Solvable potentials from below for a Hulthén potential with exponential terms

(a) A particle in three dimensions has H = −∇² + V with V = −10/(e^r − 1) + e^(−r) − 16e^(−2r) (ħ²/2m = 1). E₀ < E₁ < … are its levels among s states. Bound the first levels from below, each by its own solvable potential, and enclose the spacing E₁ − E₀.
(b) As in (a), with V = −10/(e^r − 1) + 4e^(−r) − 16e^(−2r).

Bounds are rounded outwards (lower ones down, upper ones up). Percentages and bounds on E₁ − E₀ come from the rounded numbers as printed.

(a) On u = rψ, with u(0) = 0, H acts as −u″ + Vu. Put z = 1 − e^(−r) ∈ (0, 1), so that z′ = 1 − z and V = −10/z − 5 + 31z − 16z².

By the min–max principle, V ≥ V₀ + C everywhere puts each level at least C above the matching level of V₀. The best V₀ can differ for each n.

Level n = 0. The Hulthén potential V₀ = −11/z has levels eₙ = −(11 + (n + 1)²)²/(2n + 2)² while (n + 1)² < 11, and a continuum from −11. Since
  z(V − V₀ − 137/25) = 1 − 262z/25 + 31z² − 16z³ = (z − 1/5)²(123/5 − 16z) + 2/125 ≥ 0
min–max gives E₀ ≥ −36 + 137/25 = −763/25.

Level n = 1. The Hulthén potential V₀ = −13/z has levels eₙ = −(13 + (n + 1)²)²/(2n + 2)² while (n + 1)² < 13, and a continuum from −13. Since
  z(V − V₀ − 308/25) = 3 − 433z/25 + 31z² − 16z³ = (z − 2/5)²(339/20 − 16z) + (5/4)(z − 12/25)² ≥ 0
min–max gives E₁ ≥ −289/16 + 308/25 = −2297/400.

Level n = 2. The Hulthén potential V₀ = −41/(3z) has levels eₙ = −(41/3 + (n + 1)²)²/(2n + 2)² while (n + 1)² < 41/3, and a continuum from −41/3. Since
  z(V − V₀ − 41/3) = 11/3 − 56z/3 + 31z² − 16z³ = (1 − z)[16(z − 15/32)² + 29/192] ≥ 0
min–max gives E₂ ≥ −1156/81 + 41/3 = −49/81.

Upper bounds. The eigenvalues of H on any two-dimensional subspace, its Ritz values, lie above E₀ and E₁ in turn. Take φ = z e^(−2r) and the orthogonal χ = (z − 3/7)φ. Matrix elements are taken as (g, Hh) = ∫(g′h′ + Vgh). Averaging over the normalized φ², ⟨zⁿ⁺¹⟩/⟨zⁿ⟩ = (n + 3)/(n + 7), so ⟨1/z²⟩ = 15, ⟨1/z⟩ = 3, ⟨z⟩ = 3/7, ⟨z²⟩ = 3/14, ⟨z³⟩ = 5/42 and ⟨z⁴⟩ = 1/14. Then
  (φ, Hφ) = ⟨1/z² − 16/z + 4 + 31z − 16z²⟩ = 15 − 48 + 4 + 93/7 − 24/7 = −134/7
  (φ, Hχ) = ⟨−3/(7z²) + 62/(7z) − 152/7 − 44z/7 + 265z²/7 − 16z³⟩ = −45/7 + 186/7 − 152/7 − 132/49 + 795/98 − 40/21 = 571/294
  (χ, Hχ) = ⟨9/(49z²) − 228/(49z) + 1072/49 − 1289z/49 − 907z²/49 + 313z³/7 − 16z⁴⟩ = 135/49 − 684/49 + 1072/49 − 3867/343 − 2721/686 + 1565/294 − 8/7 = −398/1029
  ‖χ‖² = ⟨9/49 − 6z/7 + z²⟩ = 9/49 − 18/49 + 3/14 = 3/98
The Ritz values solve (E + 134/7)(E + 796/63) = 326041/2646, so E₀ ≤ −143/9 − √((205/63)² + 326041/2646) < −27.45 and E₁ ≤ −143/9 + √((205/63)² + 326041/2646) < −4.32.

So −30.52 ≤ E₀ ≤ −27.45 and −5.75 ≤ E₁ ≤ −4.32, which gives 21.70 ≤ E₁ − E₀ ≤ 26.20. Numerically (not certified) the levels are −28.937, −4.360 and −0.186, so the lower bounds −30.52, −5.75 and −0.61 miss by 6.4%, 5.7% and 1.7% of the first spacing.

(b) Put z = 1 − e^(−r) ∈ (0, 1), so that z′ = 1 − z and V = −10/z − 2 + 28z − 16z².

Level n = 0. The Hulthén potential V₀ = −21/(2z) has levels eₙ = −(21/2 + (n + 1)²)²/(2n + 2)² while (n + 1)² < 21/2, and a continuum from −21/2. Since
  z(V − V₀ − 129/25) = 1/2 − 179z/25 + 28z² − 16z³ = (z − 3/20)²(20 − 16z) + (16/5)(z − 1/8)² ≥ 0
min–max gives E₀ ≥ −529/16 + 129/25 = −11161/400.

Level n = 1. The Hulthén potential V₀ = −37/(3z) has levels eₙ = −(37/3 + (n + 1)²)²/(2n + 2)² while (n + 1)² < 37/3, and a continuum from −37/3. Since
  z(V − V₀ − 37/3) = 7/3 − 43z/3 + 28z² − 16z³ = (1 − z)[16(z − 3/8)² + 1/12] ≥ 0
min–max gives E₁ ≥ −2401/144 + 37/3 = −625/144.

Upper bounds. Take φ = z e^(−2r) and the orthogonal χ = (z − 3/7)φ. Averaging over the normalized φ², ⟨zⁿ⁺¹⟩/⟨zⁿ⟩ = (n + 3)/(n + 7), so ⟨1/z²⟩ = 15, ⟨1/z⟩ = 3, ⟨z⟩ = 3/7, ⟨z²⟩ = 3/14, ⟨z³⟩ = 5/42 and ⟨z⁴⟩ = 1/14. Then
  (φ, Hφ) = ⟨1/z² − 16/z + 7 + 28z − 16z²⟩ = 15 − 48 + 7 + 12 − 24/7 = −122/7
  (φ, Hχ) = ⟨−3/(7z²) + 62/(7z) − 23 − 2z + 244z²/7 − 16z³⟩ = −45/7 + 186/7 − 23 − 6/7 + 366/49 − 40/21 = 272/147
  (χ, Hχ) = ⟨9/(49z²) − 228/(49z) + 157/7 − 206z/7 − 634z²/49 + 292z³/7 − 16z⁴⟩ = 135/49 − 684/49 + 157/7 − 618/49 − 951/343 + 730/147 − 8/7 = −347/1029
  ‖χ‖² = ⟨9/49 − 6z/7 + z²⟩ = 9/49 − 18/49 + 3/14 = 3/98
The Ritz values solve (E + 122/7)(E + 694/63) = 147968/1323, so E₀ ≤ −128/9 − √((202/63)² + 147968/1323) < −25.2 and E₁ ≤ −128/9 + √((202/63)² + 147968/1323) = 2√2473/9 − 128/9 < −3.1.

So −28.0 ≤ E₀ ≤ −25.2 and −4.4 ≤ E₁ ≤ −3.1, which gives 20.8 ≤ E₁ − E₀ ≤ 24.9. Numerically (not certified) the levels are −26.64 and −3.21, so the lower bounds −28.0 and −4.4 miss by 5.8% and 5.1% of the first spacing.